Two qubits with XY exchange, and two modes with rotating-wave and bond coupling

With Pauli matrices X, Y, Z and untruncated oscillators a and b, in units of a's quantum,
H = 0.25(Z₁ + Z₂) + X₁X₂ + Y₁Y₂ + a†a + b†b + [(0.5X₁ − 0.5iY₁ + 0.25X₂ − 0.25iY₂)a† + h.c.] + 0.3(X₁X₂ + Y₁Y₂)(b + b†).
Bound the ground energy E from below, by sums of squares and by constraints on the ground state's moments.

Bounds are rounded outwards (lower ones down, upper ones up). Gaps and percentages come from the printed numbers.

H is real and commutes with Z₁Z₂(−1)^(a†a). A Ritz state with up to 8 quanta gives E ≤ −2.40254304, which is S ≈ 0.403 below the uncoupled level at −2.000. Dropping the squares A†A with A = 0.5X₁ − 0.5iY₁ + 0.25X₂ − 0.25iY₂ + a and A†A with A = 0.3(X₁X₂ + Y₁Y₂) + b leaves −0.805 − 0.25Z₁ + 0.125Z₂ + 0.75(X₁X₂ + Y₁Y₂) + 0.18Z₁Z₂, so E ≥ −2.5312, a gap of 0.32 S.

Any other squares A†A may be dropped too, if what remains acts on the qubits alone. Letting A combine a, a†, b, b† and qubit operators of the same symmetry gives −2.4078, closing 96% of that gap. Further terms in A, the best pair first, with the runners-up in brackets:
X₂b and X₂b†: −2.4063, 97% closed (in their place, the pair with iY₂b would reach about −2.4063 and that with X₂a −2.4063).
iY₁Z₂b and iY₁Z₂b†: −2.4036, 99% closed (in their place, the pair with Z₂a would reach about −2.4043 and that with iZ₁Y₂b −2.4044).
Z₁Z₂a and Z₁Z₂a†: −2.402618, 99.9% closed (in their place, the pair with Z₁a would reach about −2.402953 and that with Z₂a −2.402963).

Pruned and rounded, such a certificate is H = R + Σ Qᵢⱼvᵢ†vⱼ, with Q positive semidefinite and given by its lower triangle:
v = (X₁, iY₁, X₂, iY₂, X₁Z₂, iY₁Z₂, a, a†),
Q = [0.293; −0.292, 0.293; 0.195, −0.195, 0.38; −0.195, 0.195, 0.055, 0.38; 0.063, −0.063, 0.246, 0.221, 0.295; −0.063, 0.063, 0.221, 0.246, 0.209, 0.295; 0.5, −0.5, 0.337, −0.337, 0.094, −0.094, 0.964; 0, 0, −0.087, −0.087, −0.094, −0.094, 0, 0.036].
v = (X₁X₂, Y₁Y₂, b),
Q = [0.091; 0.09, 0.091; 0.3, 0.3, 1].
Expanding reproduces H's terms with oscillators, here up to adjoints:
X₁a: 0.5
iY₁a: 0.5
X₂a: 0.337 − 0.087 = 0.25
iY₂a: 0.337 − 0.087 = 0.25
X₁X₂b: 0.3
Y₁Y₂b: 0.3
a†a: 0.964 + 0.036 = 1
b†b: 1
X₁Z₂a: 0.094 − 0.094 = 0
iY₁Z₂a: 0.094 − 0.094 = 0
What remains is R = −2.154 + 0.084Z₁ + 0.108Z₂ + 0.168(X₁X₂ + Y₁Y₂) − 0.072Z₁Z₂, whose lowest eigenvalue gives E ≥ −2.419. This short version closes 87% of the first gap.

Allowing every A that is linear in the oscillators is the same as minimizing ⟨H⟩ over moments of degree 2 with all ⟨A†A⟩ ≥ 0, and gives −2.40254397. An eigenstate also has ⟨[H, O]⟩ = 0.
A ground state has ⟨O†[H, O]⟩ ≥ 0 as well, since O cannot lower its energy. The cases that limit the fourth moments are
O = a²: ⟨X₁a†²a − iY₁a†²a + 0.5X₂a†²a − 0.5iY₂a†²a + 2a†²a²⟩ ≤ 0.
O = ab: ⟨0.5X₁a†b†b − 0.5iY₁a†b†b + 0.25X₂a†b†b − 0.25iY₂a†b†b + 0.3(X₁X₂a†b†a + Y₁Y₂a†b†a) + 2a†b†ab⟩ ≤ 0.
O = b²: ⟨0.6(X₁X₂b†²b + Y₁Y₂b†²b) + 2b†²b²⟩ ≤ 0.

In the table O runs over the products whose commutator fits the degree, and ⟨Oᵢ†[H, Oⱼ]⟩ is a positive matrix. A row keeps the bound from a subset of its constraints if that came out higher.
constraints | moments | lower bound | gap/S | time
degree 2: squares | 65 | −2.40254397 | 2.3e-6 | 20 ms
and [H, O] | 65 | −2.40254362 | 1.4e-6 | 20 ms
and O†[H, O] | 65 | −2.40254362 | 1.4e-6 | 40 ms
degree 4: squares alone | 291 | −2.40254396 | 2.3e-6 | 0.2 s
and O†[H, O] for O = a², ab, b² | 291 | −2.40254306* | 5.0e-8 | 0.2 s
and [H, O] | 291 | −2.40254306* | 5.0e-8 | 0.2 s
and O†[H, O] | 291 | −2.40254306* | 5.0e-8 | 0.5 s
*Proved, but the solver was too inaccurate to tell whether these constraints give more.
Squares of degree 4 alone gain nothing beyond numerical accuracy, as their quartic terms cannot cancel. The solver's residuals are bounded with the ground state's ‖aᵏψ‖ ≤ 1.5ᵏ and ‖bᵏψ‖ ≤ 0.6ᵏ, which follow from taking those powers for O. Maximizing ⟨H⟩ under the last row's constraints gives E ≤ −2.4025430 with no trial state.

With ⟨H⟩ held below the Ritz bound, the sixth row encloses these moments of the equal mixture of ground states:
moment | first row's optimum (uncertified) | proved
⟨Z₁⟩ | 0.035 | [0.0350, 0.0351]
⟨Z₂⟩ | −0.064 | [−0.0645, −0.0644]
⟨X₁X₂⟩ | −0.984 | [−0.9839, −0.9838]
⟨Y₁Y₂⟩ | −0.984 | [−0.9839, −0.9838]
⟨X₁a⟩ | −0.086 | [−0.0862, −0.0861]
⟨iY₁a⟩ | −0.086 | [−0.0862, −0.0861]
⟨X₂a⟩ | 0.082 | [0.0816, 0.0817]
⟨iY₂a⟩ | 0.082 | [0.0816, 0.0817]
⟨X₁X₂b⟩ | −0.584 | [−0.5838, −0.5837]